Temple's bound for H₆⁵⁺ as a trigonal prism

Nuclei 1–3 (charge 1) are at height z = 1.6, 2.4 from the z axis, at azimuths 0°, 120° and 240°; nuclei 4–6 (charge 1) are at height z = −1.6, 2.4 from the z axis, at azimuths 0°, 120° and 240°. They are held fixed. An electron in ℝ³, at distances r₁, …, r₆ from them, has H = −½Δ − 1/r₁ − … − 1/r₆ in atomic units. We enclose its ground energy E from a trial function's mean ⟨H⟩ and variance σ².

Bounds are rounded outwards (lower ones down, upper ones up), and gaps come from the printed numbers. Each basis's ⟨H⟩ and Eckart's numerator are rounded up, and ρ and Eckart's denominator down.

The point group D₃h makes all 6 sites equivalent. The distances, which the sums use unrounded, are
site | to 1 | to 2 | to 3 | to 4 | to 5 | to 6 | others' charge/distance, summed | ⟨H⟩ in its 1s orbital
1 | 0 | 4.16 | 4.16 | 3.2 | 5.25 | 5.25 | 1.17 | −1.67

The ground state has no node, so the group leaves it unchanged, and all trial functions below are invariant too. If ρ is at most the next level of that symmetry, then ⟨(H−E)(H−ρ)⟩ ≥ 0, so E ≥ ⟨H⟩ − σ²/(ρ − ⟨H⟩) once ⟨H⟩ < ρ. Birman–Schwinger with N Sturmian shells on each of the 6 sites and a bounded tail certifies these floors under the first three such levels:
N | lowest | second | third | time
2 | −3.56 | −2.43 | −2.38 | 30 ms
4 | −2.12 | −1.59 | −1.32 | 30 ms
6 | −1.93 | −1.35 | −1.19 | 40 ms
8 | −1.91 | −1.31 | −1.18 | 70 ms
12 | −1.90 | −1.29 | −1.18 | 0.3 s
19 | −1.891 | −1.286 | −1.176 | 7.1 s
So take ρ = −1.29.

As a first trial function u, add up
10e^(−0.3rᵢ²) + 9e^(−2rᵢ²) for i = 1–6.
With T = −½Δ and V = T − H, normalized u has ⟨T⟩ = 0.400, ⟨V⟩ = 2.204, ‖Tu‖² = 0.714, 2⟨Tu,Vu⟩ = 2.806 and ⟨V²⟩ = 5.644. So ⟨H⟩ is in [−1.805, −1.804] and σ² = ‖Hu‖² − ⟨H⟩² ≈ 0.714 − 2.806 + 5.644 − 3.255, from unrounded integrals, is at most 0.298, which gives E ≥ −1.805 − 0.298/0.514 ≥ −2.39.

Now give each site Gaussians with exponents 0.015×2.5ʲ, j = 0–31 for s, 1–10 for p, 1–6 for d and 2–4 for f, and keep their combinations of that symmetry; the interval integrals take 10 s. Temple uses the Ritz vector, and Lehmann's bound is Temple's maximized over the basis, which grows in j or in angular momentum, whichever gives the smaller σ². The split is the percentage of σ² within 0.15 of a site, from 0.15 to 1.5, and beyond 1.5 (uncertified).
basis | size | ⟨H⟩ | σ² ≤ | split | Temple | Lehmann | its gap/(−E)
s, j≤3 | 4 | −1.771 | 0.237 | 30/47/23 | −2.27 | −2.18 | 22%
sp, j≤3 | 10 | −1.843 | 0.163 | 37/51/12 | −2.14 | −2.03 | 9.9%
sp, j≤6 | 19 | −1.881 | 0.147 | 82/13/5 | −2.13 | −2.01 | 6.8%
sp, j≤10 | 31 | −1.8828 | 0.0393 | 75/5/20 | −1.950 | −1.938 | 2.9%
sp, j≤15 | 36 | −1.8828 | 0.0128 | 25/15/60 | −1.905 | −1.898 | 0.80%
spd, j≤15 | 54 | −1.88923 | 0.00379 | 78/3/19 | −1.8956 | −1.8953 | 0.32%
spd, j≤20 | 59 | −1.88923 | 0.00117 | 29/8/63 | −1.8912 | −1.8905 | 0.067%
spdf, j≤20 | 71 | −1.889633 | 0.000342 | 88/1/11 | −1.89021 | −1.89019 | 0.029%
spdf, j≤25 | 76 | −1.889633 | 7.32×10⁻⁵ | 43/6/51 | −1.88976 | −1.88975 | 0.0062%
spdf, j≤31 | 82 | −1.8896337 | 4.42×10⁻⁵ | 6/9/85 | −1.889708 | −1.889696 | 0.0033%
In the last row Temple's bound is 4.42×10⁻⁵/0.600 ≈ 7.4×10⁻⁵ under ⟨H⟩, and beats the Sturmian floor −1.891.

Raising the top exponent from 1.4×10⁶ to 1.3×10⁸ divides σ² by 4.7 and lifts Temple's bound by 0.00045, while the unrounded ⟨H⟩ moves by less than 10⁻⁹. In the row sp, j≤6, Lehmann's vector cuts Temple's error, measured from −1.8896337, 2.0-fold although only 85% of it is the wanted state; 8% is the last row's second Ritz state, at −1.28.

Leaving out some of the 82 functions moves the two unrounded bounds as follows:
left out | ⟨H⟩ rises by | Lehmann falls by
j>10 | 7.4×10⁻⁶ | 0.0088
exponents up to 0.0375 | 1.5×10⁻⁶ | 1.7×10⁻⁶
p | 0.0028 | 0.0057
d | 0.0042 | 0.00087
f | 0.00039 | 0.00018

The second level's floor from N = 2, −2.43, is under E itself and can't serve as ρ. With ρ = −1.59 from N = 4, Temple's last gap would be 0.00015 in place of 7.4×10⁻⁵. Ignoring symmetry, ρ couldn't exceed the first excited level, about −1.721 (uncertified), which would widen the gap at least 3.5-fold. Lehmann's method with two levels under ρ = −1.18 gives E ≥ −1.889693. Its floor for the second level of this symmetry is no better than the Sturmian one, which, with the second Ritz value, puts that level in [−1.2860, −1.2841], which is [0.6036, 0.6056] above E. By Eckart's inequality, at most (⟨H⟩ − E)/(ρ − E) ≤ 6.0×10⁻⁵/0.599 ≤ 0.00011 of the last Ritz vector's squared norm lies outside the true state. Altogether −1.889693 ≤ E ≤ −1.8896337.